A one-dimensional mixture of three Bose gases with contact repulsion

Spinless particles fill an infinite line, with ħ = 1, total density 1 and pair potentials λc δ(x − x′). We bound the ground-state energy per particle, E, at λ = 0.02, 0.2, 1 and 10.

Species | Density | Mass | c with A | c with B | c with C
A (boson) | 0.1 | 1 | 8 | 3 | 0
B (boson) | 0.1 | 1 | 3 | 2 | 2
C (boson) | 0.8 | 1 | 0 | 2 | 4

Bounds on E and e(γ) are rounded outwards (lower ones down, upper ones up). Gaps come from the printed numbers.

A Lieb–Liniger gas of density n, inverse mass μ and coupling g has the energy density μn³e(γ)/2, with γ = g/(μn). Here e rises from γ at weak coupling to π²/3, and is enclosed from its integral equation, at the unrounded γ. The lowest state of any symmetry is bosonic, so this is a lower bound for any set of species that share μ and g. Split H into such pieces, where the μ's of those that hold a species add to at most its 1/mass, and the g's of those that hold a pair to at most its λc. The pieces' energies add to a lower bound.

λ | Piece | n | μ | g | γ | e(γ) ≥ | Energy
0.02 | BC | 0.9 | 0.53 | 0.04 | 0.0839 | 0.07400 | 0.014296
0.02 | A | 0.1 | 1 | 0.16 | 1.60 | 0.9023 | 0.000451
0.02 | C | 0.8 | 0.47 | 0.04 | 0.106 | 0.09238 | 0.011115
So E ≥ 0.02586. Unused coupling: AB 0.06.
0.2 | BC | 0.9 | 0.53 | 0.4 | 0.839 | 0.55747 | 0.10769
0.2 | A | 0.1 | 1 | 1.6 | 16.0 | 2.6084 | 0.00130
0.2 | C | 0.8 | 0.47 | 0.4 | 1.06 | 0.66999 | 0.08061
So E ≥ 0.1896. Unused coupling: AB 0.6.
1 | BC | 0.9 | 0.56 | 2 | 3.97 | 1.577 | 0.3219
1 | A | 0.1 | 1 | 8 | 80.0 | 3.131 | 0.0016
1 | C | 0.8 | 0.44 | 2 | 5.68 | 1.874 | 0.2111
So E ≥ 0.534. Unused coupling: AB 3.
10 | BC | 0.9 | 0.995 | 20 | 22.3 | 2.775 | 1.0064
10 | A | 0.1 | 1 | 80 | 800 | 3.273 | 0.0016
10 | C | 0.8 | 0.005 | 20 | 5000 | 3.287 | 0.0042
So E ≥ 1.012. Unused coupling: AB 30.

From above, a group of species shares one Lieb–Liniger wavefunction, with μ averaged over its particles and g over its pairs. Groups that overlap are independent, and add the mean field λc n n′ for each two of their species. Separate domains divide the line; n is then the density inside one, and its energy is weighted by its share.

λ | Group | Domain (share) | n | μ | g | γ | e(γ) ≤ | Energy
0.02 | A | 1 (1) | 0.1 | 1 | 0.16 | 1.60 | 0.90239 | 0.0004512
0.02 | BC | 1 (1) | 0.9 | 1 | 29/405 | 0.0796 | 0.070450 | 0.0256790
Mean field adds 0.0006000, so E ≤ 0.02674.
0.2 | AB | 1 (1) | 0.2 | 1 | 0.8 | 4.00 | 1.585 | 0.00634
0.2 | C | 1 (1) | 0.8 | 1 | 0.8 | 1.00 | 0.6393 | 0.16366
Mean field adds 0.03200, so E ≤ 0.2020.
1 | A | 1 (0.91) | 10/91 | 1 | 8 | 72.8 | 3.117 | 0.0019
1 | C | 1 (0.91) | 80/91 | 1 | 4 | 4.55 | 1.691 | 0.5228
1 | B | 2 (0.09) | 10/9 | 1 | 2 | 1.80 | 0.9788 | 0.0604
So E ≤ 0.586.
10 | A | 1 (0.89) | 10/89 | 1 | 80 | 712 | 3.272 | 0.0021
10 | C | 1 (0.89) | 80/89 | 1 | 40 | 44.5 | 3.014 | 0.9741
10 | B | 2 (0.11) | 10/11 | 1 | 20 | 22.0 | 2.769 | 0.1144
So E ≤ 1.091.

Method | λ = 0.02 | λ = 0.2 | λ = 1 | λ = 10
E ≥, pieces of one species (0.03 s per λ) | 0.02293 | 0.1657 | 0.455 | 0.782
E ≥, pieces of up to two species (0.05 s) | 0.02586 | 0.1896 | 0.534 | 1.012
E ≥, pieces of up to three species (0.05 s) | 0.02586 | 0.1896 | 0.534 | 1.012
E ≤, all independent | 0.02674 | 0.2038 | 0.646 | 2.683
E ≤, one group | 0.02734 | 0.2153 | 0.682 | 1.450
E ≤, all apart | 0.03602 | 0.2695 | 0.784 | 1.487
E ≤, best grouping | 0.02674 | 0.2020 | 0.586 | 1.091
best gap/upper bound | 3.3% | 6.1% | 8.9% | 7.2%